Matching powers in a factorization for a linear rotor in an axial field

(a) A linear rotor has H = L² + V with V = −(3/2) cos θ − (7/2) cos²θ − (3/2) cos³θ − (1/4) cos⁴θ, in units of its rotational constant. E₀ is its lowest energy. Choose the factorization so as to cancel as much of V as possible. Does it give E₀ exactly?
(b) As in (a), with V = −2 cos θ − (21/4) cos²θ − 2 cos³θ − (1/4) cos⁴θ.
(c) As in (a), with V = −3 cos θ − (41/4) cos²θ − 3 cos³θ − (1/4) cos⁴θ.

Bounds are rounded outwards (lower ones down, upper ones up). Percentages come from the rounded numbers as printed.

(a) The ground state has no node, so work among functions of θ alone. Here ∇²ψ = ψ″ + ψ′ cot θ, with weight sin θ. With c = cos θ ∈ [−1, 1], V = −c⁴/4 − 3c³/2 − 7c²/2 − 3c/2.

For real W(θ), integrating ‖ψ′ + Wψ‖² by parts gives H = A†A + U, with A = d/dθ + W and U = V + div W − W², where div W = W′ + W cot θ. As A†A ≥ 0, E₀ ≥ inf U, and a number lies under U if the difference can be written with no negative term. Take W = (ac + b) sin θ, and cancel the coefficients in U of
  c⁴: a² − 1/4 = 0, take a = 1/2
  c³: 2ab − 3/2 = b − 3/2 = 0, so b = 3/2

With W = (c/2 + 3/2) sin θ,
  div W = 3c²/2 + 3c − 1/2 and W² = −c⁴/4 − 3c³/2 − 2c² + 3c/2 + 9/4
  U = −11/4
is constant. A annihilates χ = exp(−∫W), and χ is smooth and bounded. So E₀ = −11/4 exactly.

For comparison: take ψ = 1 + 2c + 2c², so that ψ′ = (−4c − 2) sin θ. Averaging over the normalized measure, ⟨cⁿ⁺²⟩/⟨cⁿ⟩ = (n + 1)/(n + 3) and odd moments vanish, so ⟨c²⟩ = 1/3, ⟨c⁴⟩ = 1/5, ⟨c⁶⟩ = 1/7 and ⟨c⁸⟩ = 1/9. Then
  norm = ⟨4c⁴ + 8c³ + 8c² + 4c + 1⟩ = 4/5 + 8/3 + 1 = 67/15
  kinetic = ⟨−16c⁴ − 16c³ + 12c² + 16c + 4⟩ = −16/5 + 4 + 4 = 24/5
  potential = ⟨−c⁸ − 8c⁷ − 28c⁶ − 47c⁵ − 185c⁴/4 − 55c³/2 − 19c²/2 − 3c/2⟩ = −1/9 − 4 − 37/4 − 19/6 = −595/36
and E₀ ≤ (24/5 − 595/36)/(67/15) = −2111/804 < −2.625. That is too high by 3.1% of the zero-point energy (4.00).

(b) With c = cos θ ∈ [−1, 1], V = −c⁴/4 − 2c³ − 21c²/4 − 2c.

Take W = (ac + b) sin θ, and cancel the coefficients in U of
  c⁴: a² − 1/4 = 0, take a = 1/2
  c³: 2ab − 2 = b − 2 = 0, so b = 2

With W = (c/2 + 2) sin θ,
  div W = 3c²/2 + 4c − 1/2 and W² = −c⁴/4 − 2c³ − 15c²/4 + 2c + 4
  U = −9/2
is constant. A annihilates χ = exp(−∫W), and χ is smooth and bounded. So E₀ = −9/2 exactly.

For comparison: take ψ = 1 + 3c + 3c², so that ψ′ = (−6c − 3) sin θ. Averaging over the normalized measure, ⟨cⁿ⁺²⟩/⟨cⁿ⟩ = (n + 1)/(n + 3) and odd moments vanish, so ⟨c²⟩ = 1/3, ⟨c⁴⟩ = 1/5, ⟨c⁶⟩ = 1/7 and ⟨c⁸⟩ = 1/9. Then
  norm = ⟨9c⁴ + 18c³ + 15c² + 6c + 1⟩ = 9/5 + 5 + 1 = 39/5
  kinetic = ⟨−36c⁴ − 36c³ + 27c² + 36c + 9⟩ = −36/5 + 9 + 9 = 54/5
  potential = ⟨−9c⁸/4 − 45c⁷/2 − 87c⁶ − 144c⁵ − 127c⁴ − 127c³/2 − 69c²/4 − 2c⟩ = −1/4 − 87/7 − 127/5 − 23/4 = −1534/35
and E₀ ≤ (54/5 − 1534/35)/(39/5) = −1156/273 < −4.234. That is too high by 5.3% of the zero-point energy (5.00).

(c) With c = cos θ ∈ [−1, 1], V = −c⁴/4 − 3c³ − 41c²/4 − 3c.

Take W = (ac + b) sin θ, and cancel the coefficients in U of
  c⁴: a² − 1/4 = 0, take a = 1/2
  c³: 2ab − 3 = b − 3 = 0, so b = 3

With W = (c/2 + 3) sin θ,
  div W = 3c²/2 + 6c − 1/2 and W² = −c⁴/4 − 3c³ − 35c²/4 + 3c + 9
  U = −19/2
is constant. A annihilates χ = exp(−∫W), and χ is smooth and bounded. So E₀ = −19/2 exactly.

For comparison: take ψ = 1 + 8c + 10c², so that ψ′ = (−20c − 8) sin θ. Averaging over the normalized measure, ⟨cⁿ⁺²⟩/⟨cⁿ⟩ = (n + 1)/(n + 3) and odd moments vanish, so ⟨c²⟩ = 1/3, ⟨c⁴⟩ = 1/5, ⟨c⁶⟩ = 1/7 and ⟨c⁸⟩ = 1/9. Then
  norm = ⟨100c⁴ + 160c³ + 84c² + 16c + 1⟩ = 20 + 28 + 1 = 49
  kinetic = ⟨−400c⁴ − 320c³ + 336c² + 320c + 64⟩ = −80 + 112 + 64 = 96
  potential = ⟨−25c⁸ − 340c⁷ − 1526c⁶ − 2196c⁵ − 5557c⁴/4 − 419c³ − 233c²/4 − 3c⟩ = −25/9 − 218 − 5557/20 − 233/12 = −23312/45
and E₀ ≤ (96 − 23312/45)/49 = −18992/2205 < −8.61. That is too high by 13% of the zero-point energy (7.00).